Temple's bound for HeH₂³⁺ as a bent triatomic

Nuclei 1–3, of charges 2, 1, 1, are fixed in the xy plane with R₁₂ = 1.5, R₂₃ = 2.25 and an angle of 150° at 2, which the x axis bisects. An electron in ℝ³, at distances r₁, r₂, r₃ from them, has H = −½Δ − 2/r₁ − 1/r₂ − 1/r₃ in atomic units. We enclose its ground energy E from a trial function's mean ⟨H⟩ and variance σ².

Bounds are rounded outwards (lower ones down, upper ones up), and gaps come from the printed numbers. Each basis's ⟨H⟩ and Eckart's numerator are rounded up, and ρ and Eckart's denominator down.

The point group is Cs, and no two sites are equivalent. The distances, which the sums use unrounded, are
site | to 1 | to 2 | to 3 | others' charge/distance, summed | ⟨H⟩ in its 1s orbital
1 | 0 | 1.5 | 3.63 | 0.942 | −2.94
2 | 1.5 | 0 | 2.25 | 1.78 | −2.10
3 | 3.63 | 2.25 | 0 | 0.996 | −1.48

The ground state has no node, so the group leaves it unchanged, and all trial functions below are invariant too. If ρ is at most the next level of that symmetry, then ⟨(H−E)(H−ρ)⟩ ≥ 0, so E ≥ ⟨H⟩ − σ²/(ρ − ⟨H⟩) once ⟨H⟩ < ρ. Birman–Schwinger with N Sturmian shells on each of the 3 sites and a bounded tail certifies these floors under the first three such levels:
N | lowest | second | third | time
2 | −3.64 | −2.20 | −1.99 | 40 ms
4 | −3.17 | −1.93 | −1.45 | 40 ms
6 | −3.06 | −1.88 | −1.39 | 80 ms
8 | −3.03 | −1.87 | −1.37 | 0.2 s
12 | −3.00 | −1.86 | −1.37 | 1.9 s
13 | −2.997 | −1.853 | −1.361 | 3.0 s
So take ρ = −1.86.

As a first trial function u, add up
2e^(−0.4r₁²) + 10e^(−2r₁²) + 7e^(−12r₁²);
e^(−0.4r₂²) + 2e^(−2r₂²).
With T = −½Δ and V = T − H, normalized u has ⟨T⟩ = 1.83, ⟨V⟩ = 4.77, ‖Tu‖² = 12.92, 2⟨Tu,Vu⟩ = 36.75 and ⟨V²⟩ = 35.96. So ⟨H⟩ is in [−2.94, −2.93] and σ² = ‖Hu‖² − ⟨H⟩² ≈ 12.92 − 36.75 + 35.96 − 8.61, from unrounded integrals, is at most 3.52, which gives E ≥ −2.94 − 3.52/1.07 ≥ −6.23.

Now give each site Gaussians with exponents 0.1×2.5ʲ, j = 0–31 for s, 1–10 for p, 1–6 for d and 2–4 for f, and keep their combinations of that symmetry; the interval integrals take 3.9 s. Temple uses the Ritz vector, and Lehmann's bound is Temple's maximized over the basis, which grows in j or in angular momentum, whichever gives the smaller σ². The split is the percentage of σ² within 0.06 of a site, from 0.06 to 0.6, and beyond 0.6 (uncertified).
basis | size | ⟨H⟩ | σ² ≤ | split | Temple | Lehmann | its gap/(−E)
s, j≤3 | 12 | −2.810 | 3.92 | 39/53/8 | −6.94 | −4.73 | 64%
s, j≤6 | 21 | −2.966 | 2.80 | 87/12/1 | −5.50 | −3.94 | 33%
s, j≤10 | 33 | −2.971 | 0.594 | 92/3/5 | −3.51 | −3.33 | 12%
s, j≤15 | 48 | −2.9717 | 0.105 | 54/16/30 | −3.067 | −3.061 | 3.0%
s, j≤20 | 63 | −2.9717 | 0.0545 | 12/30/58 | −3.021 | −3.008 | 1.2%
sp, j≤20 | 123 | −2.98504 | 0.00933 | 64/11/25 | −2.9934 | −2.9928 | 0.26%
sp, j≤25 | 138 | −2.98504 | 0.00415 | 18/25/57 | −2.9888 | −2.9882 | 0.11%
spd, j≤25 | 192 | −2.985370 | 0.000818 | 72/9/19 | −2.98610 | −2.98605 | 0.023%
spd, j≤31 | 210 | −2.985370 | 0.000283 | 18/26/56 | −2.98563 | −2.98558 | 0.0070%
spdf, j≤31 | 246 | −2.9853796 | 0.000108 | 38/20/42 | −2.985476 | −2.985462 | 0.0028%
In the last row Temple's bound is 0.000108/1.13 ≈ 9.6×10⁻⁵ under ⟨H⟩, and beats the Sturmian floor −2.997.

Raising the top exponent from 954 to 93132 divides σ² by 5.7 and lifts Temple's bound by 0.44, while the unrounded ⟨H⟩ moves by 2×10⁻⁵. A missing cusp costs variance in proportion to (charge × ψ)² at the site. The best ψ has |ψ| = 1.5 at {1}, |ψ| = 0.27 at {2} and |ψ| = 0.0086 at {3}, which, counting every site, predicts shares of 99%, 1% and <1%; within 0.06 of the sites, the row s, j≤10 has 99%, 1% and <1%. In the row s, j≤6, Lehmann's vector cuts Temple's error, measured from −2.9853796, 2.6-fold although only 40% of it is the wanted state; 56% is the last row's second Ritz state, at −1.85.

Leaving out some of the 246 functions moves the two unrounded bounds as follows:
left out | ⟨H⟩ rises by | Lehmann falls by
j>10 | 2.1×10⁻⁵ | 0.18
exponents up to 0.25 | 0.00062 | 0.0011
p | 0.0061 | 0.010
d | 0.00027 | 0.0020
f | 8.7×10⁻⁶ | 0.00012
those on {1} | 0.34 | 0.27
those on {2} | 0.0060 | 0.0065
those on {3} | 1.2×10⁻⁵ | 1.7×10⁻⁵

With ρ = −2.2 from N = 2, Temple's last gap would be 0.00014 in place of 9.6×10⁻⁵. Lehmann's method with two levels under ρ = −1.37 gives E ≥ −2.985437. Its floor for the second level of this symmetry, with the second Ritz value, puts that level in [−1.848098, −1.848016], which is [1.13728, 1.13743] above E. By Eckart's inequality, at most (⟨H⟩ − E)/(ρ − E) ≤ 5.8×10⁻⁵/1.12 ≤ 5.2×10⁻⁵ of the last Ritz vector's squared norm lies outside the true state. Altogether −2.985437 ≤ E ≤ −2.9853796.